Branching on symmetry in a 2-RDM bound: 7 electrons in 6 orbitals of the radical cation of formaldonitrone with its C–H5 bond stretched to 1.50 Å

CH₃NO⁺, the radical cation of formaldonitrone (SMILES C=[NH+][O-]), with its C–H5 bond stretched from 1.09 to 1.50 Å. It lies in the xy plane. Bond lengths in Å: C–N 1.32; N–O 1.22. We keep 7 electrons in 6 atom-centred combinations of ROHF/cc-pVDZ orbitals of the doublet, and freeze the other 16. They are 1 = pz(C), 2 = pz(N), 3 = pz(O), 4 = p(O), 5 = sp(C→H5), 6 = s(H5).

H = Σ h_pq E_pq + ½ Σ (pq|rs)(E_pq E_rs − δ_qr E_ps), where E_pq = a_p†a_q + b_p†b_q, and a and b annihilate up and down electrons. Our bounds are for this finite model, defined by these rounded integrals, with h_pq = h_qp, (pq|rs) = (qp|rs) = (rs|pq) and all others zero. All energies are in millihartree.
h11 = −2536, h22 = −3022, h33 = −3400, h44 = −3386, h55 = −2691, h66 = −2021, h12 = −112, h13 = 11, h23 = −142, h45 = 28, h46 = 1, h56 = −206
(11|11) = 618, (11|22) = 351, (11|33) = 225, (11|44) = 231, (11|55) = 583, (11|66) = 312, (22|22) = 741, (22|33) = 381, (22|44) = 376, (22|55) = 324, (22|66) = 211, (33|33) = 835, (33|44) = 731, (33|55) = 207, (33|66) = 146, (44|44) = 791, (44|55) = 213, (44|66) = 148, (55|55) = 751, (55|66) = 414, (66|66) = 737
(12|12) = 6, (14|14) = 1, (15|15) = 62, (16|16) = 2, (23|23) = 5, (24|24) = 1, (25|25) = 2, (34|34) = 40, (45|45) = 1, (56|56) = 11
(11|12) = −6, (11|13) = 5, (11|23) = −4, (11|45) = 4, (11|46) = −2, (11|56) = −13, (22|12) = −13, (22|13) = −2, (22|23) = −2, (22|45) = −4, (22|46) = −1, (22|56) = −5, (33|12) = −4, (33|13) = −2, (33|23) = −4, (33|45) = −1, (33|46) = −4, (33|56) = −4, (44|12) = −4, (44|13) = −1, (44|23) = −3, (44|45) = −1, (44|46) = −4, (44|56) = −5, (55|12) = −11, (55|13) = 5, (55|23) = −4, (55|45) = 8, (55|46) = −1, (55|56) = −2, (66|12) = −4, (66|13) = 1, (66|23) = −2, (66|45) = 5, (66|56) = 8
(12|13) = −1, (12|45) = −1, (14|15) = −2, (15|16) = 1, (15|25) = −5, (15|35) = 1

We want a narrow window on the energy E of the lowest doublet. Does symmetry help more than further positivity conditions? The variational 2-RDM (two-electron reduced density matrix) lower bound, or bootstrap, is a semidefinite program. Its unknowns are the one- and two-body moments (expectation values), and it minimizes ⟨H⟩ under conditions that the true state meets. The moments that it finds, the minimizer, need not be those of any state. They can be taken real, and averaged over spin rotations and the changes of orbitals' signs that leave H unchanged. For an open shell, averaging over rotations makes the program smaller but the bound weaker. We start with the sum rules ⟨N⟩ = 7, ⟨E_pq N⟩ = 7⟨E_pq⟩ and ⟨S²⟩ = ¾, and with ⟨O†O⟩ ≥ 0 for every O that removes two electrons (the P condition), adds two (Q) or moves one (G). Our plan from the start is to branch on a symmetry. In the first step we compare that with some cheap conditions, and then we set a target for the gap. At each later step we try further conditions, going on to larger ones, up to a limit, if none gains much. We shortlist them by their results, and from that list keep the cheapest that meets the target, or else the cheapest that gains at least three quarters as much as the best.

For orbital 1, say, α1 = a1†a1, β1 = b1†b1, α1′ = 1 − α1, n1 = E11, m1 = 2 − n1, q1 = n1 − 1, S1 is its spin, and s1 projects on single occupation. A configuration lists the number of electrons in each orbital. The upper bound comes from a trial state, here the lowest doublet eigenvector, at −13814.534. Its main configurations, with their weights rounded down, are 111211 31.4%, 021211 19.6%, 111220 12.8%, 021220 10.8%, 111202 4.8%, 012211 3.4%. Numbers are computed in floating point unless they are called proved. Proved bounds are rounded outwards. Unproved energies and gains can be off by 1 in their last digit, as we round them so that they add up. Working uses the printed numbers, an expectation value given without working uses the unrounded moments, and a 0 may be a small number rounded.

Step 1. P, Q and G give −13825.260, which leaves a gap of 10.726. We show a few of the moments, rounded, in units of 10⁻⁴. We mostly pick ones that differ a lot from the trial state's, or that a test below depends on.
moment | meaning | trial state | minimizer
m4 | holes in p(O) | 54 | 271
S1·S2 | spin correlation of pz(C) and pz(N) | −2884 | −2944
S2·S3 | spin correlation of pz(N) and pz(O) | −1982 | −2296
S3·S5 | spin correlation of pz(O) and sp(C→H5) | 115 | 5
S3·S6 | spin correlation of pz(O) and s(H5) | −110 | 101
E32 | an electron from pz(N) to pz(O) | 4938 | 5107
E51² | a pair from pz(C) to sp(C→H5) | −190 | −518
Against the trial state, the minimizer changes the terms of H that move no electrons by −12.58. Among the others, it saves most on moving an electron from pz(N) to pz(O) (−5.37), then a pair from pz(C) to sp(C→H5) (−2.03).

To find the numbered tests, we scan thousands of simple inequalities at the minimizer, and pick a few that it breaks, favouring short ones with a large estimated gain. For contrast, we sometimes add one that it meets.

(1) An odd number of electrons in pz(C), pz(N) and pz(O) leaves a net spin. With Y = q1 + q2 + q3 and T = S1 + S2 + S3, Y + 2Tz is odd, so its square is at least 1, and averaging over rotations gives 3Y² + 4T² ≥ 3.
⟨Y²⟩ = ⟨3 − s1 − s2 − s3 + 2 q1q2 + 2 q1q3 + 2 q2q3⟩ = 30000 − 5943 − 5906 − 8250 + 2(−3258) + 2(−684) + 2(−884) = 249
⟨T²⟩ = ⟨¾ s1 + ¾ s2 + ¾ s3 + 2 S1·S2 + 2 S1·S3 + 2 S2·S3⟩ = ¾(5943) + ¾(5906) + ¾(8250) + 2(−2944) + 2(1133) + 2(−2296) ≈ 6860
⟨3Y² + 4T² − 3⟩ = 3(249) + 4(6860) − 30000 = −1813, which is impossible. The trial state gives 155.

Erdahl's T2 condition is ⟨O†O + OO†⟩ ≥ 0 for any sum O of products of a creator followed by two annihilators. The three-body terms cancel. Braces limit O to some orbitals. Three sets in braces give the orbitals for each of O's three factors. Doublet or quartet limits O to that spin.
A condition's cost is its number of Lagrange multipliers: one for an equation or inequality, and r(r + 1)/2 for each spin block with r rows, which makes 2034 for P, Q and G. Its least eigenvalue is that of its matrix at the current minimizer, in the moments' units, with a row for each distinct product of operators. Its gain is the rise in the bound when we add it and solve again.
To search for good orbitals for a type of condition, we estimate the gains of many choices, solve with up to three of the most promising, and list the best. Other candidates may just take the orbitals of a numbered test. In all we solve with 5 conditions, and list 4.
condition | cost | least eigenvalue | gain
(1) alone | 1 | – | 0.987
(1) for every choice of orbitals | 20 | – | 1.050
quartet T2 on {1,2,3} | 45 | −189 | 2.290
doublet T2 on {1,2,3}†{5}{4,6} | 78 | −96 | 0.977

Now consider symmetry. Every term of H changes the number of electrons in {1,2,3} by an even amount, so an eigenstate can be taken to have a definite parity there, which is that of the number of singly occupied orbitals.
{1,2,3} is odd in the trial state, which requires four inequalities. The minimizer does worst on 1 − s1 + s2 − s3 ≥ 0, with ⟨1 − s1 + s2 − s3⟩ = 10000 − 5943 + 5906 − 8250 = 1713, which passes this test.

We can ask that a few orbitals have a positive reduced density matrix, with only the electron numbers and spins that the other orbitals can complete. Its higher moments are new unknowns, shared with any other condition on those orbitals.
We can add the density matrix of such a set with both parities, or branch: solve once with only its even states and once with only its odd ones, and take the lower of the two bounds.
orbitals | both parities | even | odd | gain
{1,2,3} | −13821.783 | −13768.440 | −13821.470 | 3.790
As planned, we branch on {1,2,3}, which gains more than the best of the conditions above, though we put a low cap on their cost. The density matrix with both parities already gives 3.477 of that gain. Adding all of T1 instead, as defined below, would gain 7.715 at a cost of 2695. The even branch is already above the trial state, so only the odd one needs more work, and its gap is 6.936. We set a target of 2. From now on, a density matrix keeps only the states that can occur in that branch.

Step 2.
moment | meaning | trial state | minimizer
s5 | sp(C→H5) singly occupied | 6207 | 6181
q1q5 | excess electrons in pz(C) times excess electrons in sp(C→H5) | −1038 | −1259
S1·S5 | spin correlation of pz(C) and sp(C→H5) | 267 | 527
S1·S6 | spin correlation of pz(C) and s(H5) | −296 | −573
E32 | an electron from pz(N) to pz(O) | 4938 | 5047

T1 is like T2, but for products of three annihilators. The negative eigenvalues of the whole T1 matrix, over spin orbitals, add up to −1609 in those units, with most weight on products of the orbitals 156 (15%), 356 (8%), 256 (7%) and 566 (6%). Those of T2 add up to −7949, led by 1†56 (5%), 5†56 (4%), 2†56 (4%) and 6†56 (4%).

(2) The spin of s(H5) can couple to sp(C→H5) only while that holds one electron, and S5·S6 is −¾ in a singlet and ¼ in a triplet. So S5·S6 ≥ −¾ s5.
⟨¾ s5 + S5·S6⟩ = ¾(6181) + (−4625) = 10.75, so it holds. The trial state gives 39.

(3) An odd number of electrons in pz(C), sp(C→H5) and s(H5) leaves a net spin. With Y = q1 + q5 + q6 and T = S1 + S5 + S6, Y + 2Tz is odd, so 3Y² + 4T² ≥ 3.
⟨Y²⟩ = ⟨3 − s1 − s5 − s6 + 2 q1q5 + 2 q1q6 + 2 q5q6⟩ = 30000 − 5876 − 6181 − 6289 + 2(−1259) + 2(1132) + 2(−3709) = 3982
⟨T²⟩ = ⟨¾ s1 + ¾ s5 + ¾ s6 + 2 S1·S5 + 2 S1·S6 + 2 S5·S6⟩ = ¾(5876) + ¾(6181) + ¾(6289) + 2(527) + 2(−573) + 2(−4625) = 4417.5
⟨3Y² + 4T² − 3⟩ = 3(3982) + 4(4417.5) − 30000 = −384, which is impossible. The trial state gives 139.

(4) This tests the spins and occupations of pz(C), sp(C→H5) and s(H5) with the T2 operators u = b5†a5a6, v = b1†a1a6 and w = b5†a4a5, writing (u,v) for ⟨u†v + vu†⟩.
(u,u) = ⟨α5β5′α6 + α5′β5α6′⟩ = ⟨½ s5 + ⅔ S5·S6⟩ = ½(6181) + ⅔(−4625) ≈ 7.2
(v,v) = ⟨α1β1′α6 + α1′β1α6′⟩ = ⟨½ s1 + ⅔ S1·S6⟩ = ½(5876) + ⅔(−573) = 2556
(w,w) = ⟨α4α5β5′ + α4′α5′β5⟩ = ⟨½ s5 + ⅔ S4·S5⟩ = ½(6181) + ⅔(−15) = 3080.5
(u,v) = ⟨−a1†b5†b1a5⟩ = ⟨⅔ S1·S5⟩ = ⅔(527) ≈ 351
(u,w) = ⟨−a6†a4α5 + a6†a4β5⟩ = ⟨⅙ E64 + ⅙ E64q5 + ⅓ E54E65⟩ = ⅙(925) + ⅙(639) + ⅓(−1239) ≈ −152
(v,w) = 0
For O = 17u − 2v + w, (O,O) = 289(7.2) + 4(2556) + 3080.5 − 68(351) + 34(−152) − 4(0) ≈ −13651, which is impossible. The trial state gives 4977. Mixing in 13651/18628 ≈ 73% of the trial state would repair it, so alone it can close at most that much of the gap.

A density matrix has a row for each allowed state. Higher moments are chosen to make the least eigenvalue as large as possible, even where kept conditions share them.
We solve with 18 conditions, and list 9.
condition | cost | least eigenvalue | gain
(4) alone | 1 | – | 1.221
T1 on {5,6} | 3 | −14 | 0.150
(4) with any coefficients | 6 | −48 | 1.252
density matrix of {5,6} | 15 | −3.4 | 0.173
(3) for every choice of orbitals | 20 | – | 0.064
T2 on {5,6} | 39 | −7.9 | 0.061
quartet T2 on {1,2,3} | 45 | 0.69 | 0.000
quartet T1 on {1,2,3,5,6} | 55 | −31 | 0.214
quartet T2 on {1,2,5,6}†{1,6}{5,6} | 78 | −59 | 1.784
We keep quartet T2 on {1,2,5,6}†{1,6}{5,6}, and the gap falls to 5.152.

Step 3.
moment | meaning | trial state | minimizer
q1q6 | excess electrons in pz(C) times excess electrons in s(H5) | 998 | 1097
S1·S5 | spin correlation of pz(C) and sp(C→H5) | 267 | 489
S3·S5 | spin correlation of pz(O) and sp(C→H5) | 115 | −213
S3·S6 | spin correlation of pz(O) and s(H5) | −110 | 140
E32 | an electron from pz(N) to pz(O) | 4938 | 5026

The negative eigenvalues of T1 add up to −1615, led by 156 (11%), 135 (7%), 356 (7%) and 123 (6%). Those of T2 add up to −7227, led by 5†56 (4%), 1†56 (3%), 2†56 (3%) and 6†56 (3%).

(5) This tests the amplitude for moving an electron from p(O) to s(H5) with the T2 operators u = a1†a5a6, v = a1†a4a5, w = b1†b5a6 and x = b5†b1a6.
(u,u) = ⟨α1′α5α6 + α1α5′α6′⟩ = ⟨¼ − ¼ q1q5 − ¼ q1q6 + ¼ q5q6 − ⅓ S1·S5 − ⅓ S1·S6 + ⅓ S5·S6⟩ = 58
(v,v) = ⟨α1′α4α5 + α1α4′α5′⟩ = ⟨¼ − ¼ q1 + ¼ q5 + ¼ q1m4 − ¼ q1q5 − ¼ m4q5 − ⅓ S1·S4 − ⅓ S1·S5 + ⅓ S4·S5⟩ = 4044
(w,w) = ⟨β1′β5α6 + β1β5′α6′⟩ = ⟨¼ − ¼ q1q5 − ¼ q1q6 + ¼ q5q6 − ⅓ S1·S5 + ⅓ S1·S6 − ⅓ S5·S6⟩ = 2814
(x,x) = ⟨β1β5′α6 + β1′β5α6′⟩ = ⟨¼ − ¼ q1q5 + ¼ q1q6 − ¼ q5q6 − ⅓ S1·S5 − ⅓ S1·S6 + ⅓ S5·S6⟩ = 2462
(u,v) = ⟨a6†a4α1 − a6†a4α5⟩ = ⟨⅙ E64q1 − ⅙ E64q5 − ⅙ E14E61 + ⅙ E54E65⟩ = −373
(u,w) = ⟨a1†b5†b1a5⟩ = ⟨−⅔ S1·S5⟩ = −326
(u,x) = ⟨a5†b5†b1a1⟩ = ⟨½ E51²⟩ = −217
(v,w) = 0
(v,x) = 0
(w,x) = 0
For O = 10u + v + w + x, (O,O) = 100(58) + 4044 + 2814 + 2462 + 20(−373) + 20(−326) + 20(−217) + 2(0) + 2(0) + 2(0) = −3200, which is impossible. The trial state gives 3364.

We solve with 16 conditions, and list 7.
condition | cost | least eigenvalue | gain
T1 on {5,6} | 3 | −7.6 | 0.026
(4) with any coefficients | 6 | 5.5 | 0.000
(5) with any coefficients | 10 | −32 | 0.106
quartet T2 on {3}†{1,3,5,6}{2,3,5,6} | 55 | −18 | 0.010
quartet T1 on {1,2,3,5,6} | 55 | −21 | 0.026
T1 on {5}{1,4,6}{1,4,5,6} | 84 | −69 | 0.618
density matrix of {1,5,6} | 99 | −8.4 | 1.715
The last addition has cut the gain of (4) with any coefficients from 1.252 to 0.000. We keep the density matrix of {1,5,6}, and the gap falls to 3.437.

Step 4.
moment | meaning | trial state | minimizer
S1·S5 | spin correlation of pz(C) and sp(C→H5) | 267 | 380
S1·S6 | spin correlation of pz(C) and s(H5) | −296 | −440
S3·S6 | spin correlation of pz(O) and s(H5) | −110 | −50
E32 | an electron from pz(N) to pz(O) | 4938 | 4999
E54 | an electron from p(O) to sp(C→H5) | −595 | −759
Against the trial state, the minimizer changes the terms of H that move no electrons by −3.45. Among the others, it saves most on moving an electron from pz(N) to pz(O) (−1.95), then an electron from p(O) to sp(C→H5) (−1.11).

The negative eigenvalues of T1 add up to −1031, led by 156 (12%), 356 (9%), 256 (6%) and 136 (6%). Those of T2 add up to −4366, led by 5†56 (4%), 1†56 (3%), 6†56 (3%) and 3†56 (3%).

T2′ extends T2 by letting each of its two squares add its own single annihilators, on any of the same orbitals, to O.
We solve with 24 conditions, and list 9.
condition | cost | least eigenvalue | gain
quartet T2 on {4,5}†{4,6}{5,6} | 21 | −8.5 | 0.030
T1 on {4,5,6} | 37 | −8.1 | 0.041
T2 on {1,2} | 39 | 311 | 0.000
density matrix of {4,5,6} | 55 | −9.8 | 0.736
quartet T1 on {1,2,4,5,6} | 55 | −19 | 0.248
T2′ on {1,2} | 81 | 125 | 0.000
T2 on {5,6}†{1,2,3}{1,2,3} | 192 | −49 | 0.076
T1 on {1,4,5,6} | 220 | −23 | 0.408
density matrix of {1,2,3,5} | 232 | −4.3 | 1.373
We keep the density matrix of {1,2,3,5}, and the gap falls to 2.064.

Step 5.
moment | meaning | trial state | minimizer
S3·S5 | spin correlation of pz(O) and sp(C→H5) | 115 | 267
S3·S6 | spin correlation of pz(O) and s(H5) | −110 | −257
E32 | an electron from pz(N) to pz(O) | 4938 | 4995
E54n5 | an electron from p(O) to sp(C→H5), times electrons in sp(C→H5) | −457 | −616
E54E65 | electrons from p(O) to sp(C→H5) and from sp(C→H5) to s(H5) | −980 | −1296

The negative eigenvalues of T1 add up to −603, led by 356 (21%), 156 (14%), 256 (9%) and 355 (6%). Those of T2 add up to −2803, led by 3†56 (4%), 5†35 (4%), 6†36 (4%) and 5†46 (3%).

(6) This tests the amplitude for moving an electron from sp(C→H5) to s(H5) with the T2 operators u = b5†a4a6, v = b5†a4a5, w = b5†a5a6 and x = b1†a1a4.
(u,u) = ⟨α4β5′α6 + α4′β5α6′⟩ = ⟨¼ − ¼ q5 + ¼ q6 + ¼ m4q5 − ¼ m4q6 − ¼ q5q6 + ⅓ S4·S5 + ⅓ S4·S6 + ⅓ S5·S6⟩ = 861
(v,v) = ⟨α4α5β5′ + α4′α5′β5⟩ = ⟨½ s5 + ⅔ S4·S5⟩ = 3082
(w,w) = ⟨α5β5′α6 + α5′β5α6′⟩ = ⟨½ s5 + ⅔ S5·S6⟩ = 32
(x,x) = ⟨α1β1′α4 + α1′β1α4′⟩ = ⟨½ s1 + ⅔ S1·S4⟩ = 2919
(u,v) = ⟨a6†a5 − a6†a5α4′ − a6†a5β5⟩ = ⟨½ E65m5 − ⅙ E65m4 − ⅙ E64E45⟩ = 1636
(u,w) = ⟨−a5†a4β5 + a5†a4α6⟩ = ⟨⅙ E54 − ½ E54n5 + ⅙ E54q6 − ⅙ E64E56⟩ = −76
(u,x) = ⟨a6†b1†b5a1⟩ = ⟨⅙ E65 + ⅙ E65q1 + ⅓ E15E61⟩ = 39
(v,w) = ⟨−a6†a4α5 + a6†a4β5⟩ = ⟨⅙ E64 + ⅙ E64q5 + ⅓ E54E65⟩ = −175
(v,x) = ⟨a1†b5†b1a5⟩ = ⟨−⅔ S1·S5⟩ = −208
(w,x) = 0
For O = 18u − 10v − 8w − x, (O,O) = 324(861) + 100(3082) + 64(32) + 2919 − 360(1636) − 288(−76) − 36(39) + 160(−175) + 20(−208) + 16(0) = −8505, which is impossible. The trial state gives 6024. So alone it can close at most 8505/14529 ≈ 59% of the gap.

We solve with 13 conditions, and list 8.
condition | cost | least eigenvalue | gain
(6) alone | 1 | – | 0.138
(6) with any coefficients | 10 | −17 | 0.142
T2 on {1,2} | 39 | 331 | 0.000
density matrix of {4,5,6} | 55 | −13 | 0.652
T1 on {5,6}{5,6}{1,2,3,4,6} | 181 | −78 | 0.196
quartet T1 | 210 | −15 | 0.259
T1 on {1,4,5,6} | 220 | −17 | 0.366
density matrix of {1,4,5,6} | 230 | −3.6 | 1.053
We keep (6) alone, and the gap falls to 1.926.

That meets the target. Without branching, the same additions and the density matrix of {1,2,3} with both parities would leave 2.910. For comparison, the odd branch would leave 2.023 with all of T1 at a cost of 2695, or 0.271 with all of T2′ at a cost of 30201.

For the member of the multiplet with Sz = S, which S₊ annihilates, instead of the average over rotations, P, Q and G alone would cost 5772 and leave an energy gap of 4.113.

For the conditions that we kept, the Lagrange multipliers write H as a constant plus terms with nonnegative expectation values (a sum-of-squares certificate, too long to print). Rounding them and the trial state, checking in exact arithmetic and rounding the result outwards proves that the even branch is at least −13768.441, and that −13816.461 ≤ E ≤ −13814.534.
Evaluating the certificate in the trial state shows where the remaining gap is, rounded so as to add up: 0.013 in P, 0.358 in Q, 0.764 in G, 0.009 in the density matrix of {1,2,3}, 0.406 in the density matrix of {1,5,6}, 0.226 in the density matrix of {1,2,3,5} and 0.150 in (6). The other condition has under 0.001.